Order of two Bloch levels at M in a tetragonal lattice with space group P4̄2m

A particle in the infinite continuum has H = −∇² + V, with

V = −0.5 C₁ − 0.4 C₂ − 0.3 C₃ + 0.5 C₄
C₁ = cos z
C₂ = cos x + cos y
C₃ = cos x cos z + cos y cos z
C₄ = sin x sin y sin z

The coordinates are the phases bᵢ·r of the cell's reciprocal basis, so ∇² = ∂x² + ∂y² + 0.75∂z², with energies in units of ħ²b₁²/2m. Reciprocal vectors G = (h, j, l) have integer entries, and |G|² = h² + j² + 0.75l².

At Bloch vector k = (1/2, 1/2, 0), sector A is even under (x, y, z) → (−y, −x, z), and odd under (−x, y, −z). Sector B is even under (−x, y, −z) and (y, x, z). Bound their lowest levels, E_A and E_B, and Δ = E_B − E_A.

Bounds are rounded outwards (lower ones down, upper ones up). Percentages and bounds on Δ come from the printed numbers.

Term by term V ≥ −(0.5×1 + 0.4×2 + 0.3×2 + 0.5×1) = −2.4, and subdividing the cell proves V ≥ v = −1.91.

Sector A has symmetrized waves of kinetic energy 0.5, 1.25, 1.25, …, of which 13 are needed.

function | kinetic energy t | mean square
f₁ = sin(x/2) sin(y/2) | 0.5 | 1/4
f₂ = sin(x/2) sin(y/2) cos z | 1.25 | 1/8
f₃ = cos(x/2) cos(y/2) sin z | 1.25 | 1/8
f₄ = sin(3x/2) sin(y/2) + sin(x/2) sin(3y/2) | 2.5 | 1/2
f₅ = sin(3x/2) sin(y/2) cos z + sin(x/2) sin(3y/2) cos z | 3.25 | 1/4
f₆ = cos(3x/2) cos(y/2) sin z + cos(x/2) cos(3y/2) sin z | 3.25 | 1/4
f₇ = sin(3x/2) sin(3y/2) | 4.5 | 1/4
f₈ = sin(3x/2) sin(3y/2) cos z | 5.25 | 1/8
f₉ = cos(3x/2) cos(3y/2) sin z | 5.25 | 1/8
f₁₀ = sin(5x/2) sin(y/2) + sin(x/2) sin(5y/2) | 6.5 | 1/2
f₁₁ = sin(5x/2) sin(y/2) cos z + sin(x/2) sin(5y/2) cos z | 7.25 | 1/4
f₁₂ = cos(5x/2) cos(y/2) sin z + cos(x/2) cos(5y/2) sin z | 7.25 | 1/4
f₁₃ = cos(5x/2) cos(3y/2) sin z + cos(3x/2) cos(5y/2) sin z | 9.25 | 1/4

C₁f₁ = f₂
C₂f₁ = −f₁ + (1/2) f₄
C₃f₁ = −f₂ + (1/2) f₅
C₄f₁ = (1/4) f₃ − (1/4) f₆ + (1/4) f₉
Vf₁ = 0.4 f₁ − 0.2 f₂ + 0.125 f₃ − 0.2 f₄ − 0.15 f₅ − 0.125 f₆ + 0.125 f₉
C₁f₄ = f₅
C₂f₄ = f₁ − (1/2) f₄ + f₇ + (1/2) f₁₀
C₃f₄ = f₂ − (1/2) f₅ + f₈ + (1/2) f₁₁
C₄f₄ = (1/2) f₃ − (1/4) f₆ − (1/4) f₁₂ + (1/4) f₁₃
Vf₄ = −0.4 f₁ − 0.3 f₂ + 0.25 f₃ + 0.2 f₄ − 0.35 f₅ − 0.125 f₆ − 0.4 f₇ − 0.3 f₈ − 0.2 f₁₀ − 0.15 f₁₁ − 0.125 f₁₂ + 0.125 f₁₃

So f₁ has energy θ = 0.5 + 0.4 = 0.9, and squared couplings (after normalization) w₂ = 0.2²/2 = 0.02, w₃ = 0.125²/2 = 0.0078125, w₄ = 0.2²×2 = 0.08, w₅ = 0.15² = 0.0225, w₆ = 0.125² = 0.015625 and w₉ = 0.125²/2 = 0.0078125. Orthogonal to f₁ and f₄, H ≥ t + v ≥ 1.25 − 1.91 = −0.66. So E = −0.7 is a lower bound if the Schur complement of H − E on f₁ and f₄ is nonnegative. Each other function lowers that by at most the product of its couplings over t + v − E, which leaves 1/4 × [[a, b], [b, c]], with
a = 1.6 − 0.0278125/0.04 − 0.038125/2.04 − 0.0078125/4.04 ≥ 0.884
c = 6.8 − 0.07625/0.04 − 0.138125/2.04 − 0.16/3.29 − 0.045/4.04 − 0.08/5.29 − 0.038125/6.04 − 0.015625/8.04 ≥ 4.742
|b| = |−0.4 − 0.045625/0.04 − 0.068125/2.04| ≤ 1.575
As a > 0 and ac ≥ b², E_A ≥ −0.7. From above, f₁ + u f₄ has energy (0.9 − 0.8 u + 5.4 u²)/(1 + 2 u²), and u = 0.11 gives E_A ≤ 0.86.

Sector B starts at t = 0.5, 1.25, 1.25, …, of which twelve are needed.

function | t | mean square
g₁ = cos(x/2) cos(y/2) | 0.5 | 1/4
g₂ = cos(x/2) cos(y/2) cos z | 1.25 | 1/8
g₃ = sin(x/2) sin(y/2) sin z | 1.25 | 1/8
g₄ = cos(3x/2) cos(y/2) + cos(x/2) cos(3y/2) | 2.5 | 1/2
g₅ = cos(3x/2) cos(y/2) cos z + cos(x/2) cos(3y/2) cos z | 3.25 | 1/4
g₆ = sin(3x/2) sin(y/2) sin z + sin(x/2) sin(3y/2) sin z | 3.25 | 1/4
g₇ = cos(x/2) cos(y/2) cos 2z | 3.5 | 1/8
g₈ = sin(x/2) sin(y/2) sin 2z | 3.5 | 1/8
g₉ = sin(3x/2) sin(3y/2) sin z | 5.25 | 1/8
g₁₀ = cos(3x/2) cos(y/2) cos 2z + cos(x/2) cos(3y/2) cos 2z | 5.5 | 1/4
g₁₁ = sin(3x/2) sin(y/2) sin 2z + sin(x/2) sin(3y/2) sin 2z | 5.5 | 1/4
g₁₂ = sin(3x/2) sin(3y/2) sin 2z | 7.5 | 1/8

C₁g₁ = g₂
C₂g₁ = g₁ + (1/2) g₄
C₃g₁ = g₂ + (1/2) g₅
C₄g₁ = (1/4) g₃ + (1/4) g₆ + (1/4) g₉
Vg₁ = −0.4 g₁ − 0.8 g₂ + 0.125 g₃ − 0.2 g₄ − 0.15 g₅ + 0.125 g₆ + 0.125 g₉
C₁g₂ = (1/2) g₁ + (1/2) g₇
C₂g₂ = g₂ + (1/2) g₅
C₃g₂ = (1/2) g₁ + (1/4) g₄ + (1/2) g₇ + (1/4) g₁₀
C₄g₂ = (1/8) g₈ + (1/8) g₁₁ + (1/8) g₁₂
Vg₂ = −0.4 g₁ − 0.4 g₂ − 0.075 g₄ − 0.2 g₅ − 0.4 g₇ + 0.0625 g₈ − 0.075 g₁₀ + 0.0625 g₁₁ + 0.0625 g₁₂

Here θ = 0.5 − 0.4 = 0.1, and w₂ = 0.8²/2 = 0.32, w₃ = 0.125²/2 = 0.0078125, w₄ = 0.2²×2 = 0.08, w₅ = 0.15² = 0.0225, w₆ = 0.125² = 0.015625 and w₉ = 0.125²/2 = 0.0078125. Keeping g₁ and g₂, with E = −0.68 below 1.25 − 1.91:
a = 0.78 − 0.0078125/0.02 − 0.08/1.27 − 0.038125/2.02 − 0.0078125/4.02 ≥ 0.305
c = 0.765 − 0.01125/1.27 − 0.04/2.02 − (1049/12800)/2.27 − (61/6400)/4.27 − (1/512)/6.27 ≥ 0.697
|b| = |−0.4 − 0.03/1.27 − 0.03/2.02| ≤ 0.439
As a > 0 and ac ≥ b², E_B ≥ −0.68. From above, g₁ + u g₂ has energy (0.1 − 0.8 u + 0.425 u²)/(1 + 0.5 u²), and u = 0.76 gives E_B ≤ −0.20.

So far −1.54 ≤ Δ ≤ 0.5, which leaves the order open. Now let P project on a sector's n functions of least kinetic energy, listed above or not. Ritz's upper bound ignores the rest. Schur's lower bound keeps the couplings to them, but lowers V to −1.91 among them. Aronszajn's lowers W = V + 1.91 ≥ 0 to WP(PWP)⁻¹PW, and also bounds the second level, which Temple's inequality needs.

sector | n | Ritz (upper) | Schur | Aronszajn | Temple | (upper − best lower)/splitting | time
A | 1 | 0.90 | −0.68 | −0.67 | no bound | 164% | 5 ms
A | 3 | 0.78 | 0.31 | 0.36 | no bound | 44% | 5 ms
A | 8 | 0.671 | 0.652 | 0.653 | 0.399 | 1.9% | 5 ms
A | 18 | 0.66024 | 0.65940 | 0.65942 | 0.63589 | 0.086% | 6 ms
A | 41 | 0.6595991 | 0.6595971 | 0.6595971 | 0.6594695 | 0.00021% | 10 ms
B | 1 | 0.10 | −0.99 | −0.81 | no bound | 95% | 4 ms
B | 3 | −0.20 | −0.39 | −0.36 | −0.47 | 17% | 5 ms
B | 8 | −0.2924 | −0.3005 | −0.2998 | −0.3149 | 0.77% | 5 ms
B | 18 | −0.29771 | −0.29817 | −0.29815 | −0.29987 | 0.046% | 5 ms
B | 41 | −0.29806944 | −0.29807032 | −0.29807030 | −0.29807827 | 9.0×10⁻⁵% | 8 ms

Hence −0.95766940 ≤ Δ ≤ −0.95766654, and B is lower. Among all the levels at this k (uncertified), E_A is band 4 and E_B is band 1.

First-order perturbation theory gives Δ = −0.8. Second order gives 0.9 − 0.0278125/0.75 − 0.08/2 − 0.038125/2.75 − 0.0078125/4.75 ≈ 0.807 for A, which is provably too high, by about 15% of |Δ|. For B it gives 0.1 − 0.3278125/0.75 − 0.08/2 − 0.038125/2.75 − 0.0078125/4.75 ≈ −0.393, which is provably too low, by about 9.9% of |Δ|.

Against E_B ≈ −0.29807, at n = 8 the Ritz value, −0.29240, is 0.00567 too high and the Schur bound, −0.30041, is 0.00234 too low. The omitted part of the state has mean kinetic energy 5.5 and mean potential −0.4 (uncertified), where the bound assumes −1.91. Giving every omitted function the least of their kinetic energies, 4.5, makes the Schur bound −0.30321, which multiplies its error by 2.2. Using the floor −2.4 instead makes the Schur bound −0.30165, which multiplies its error by 1.5.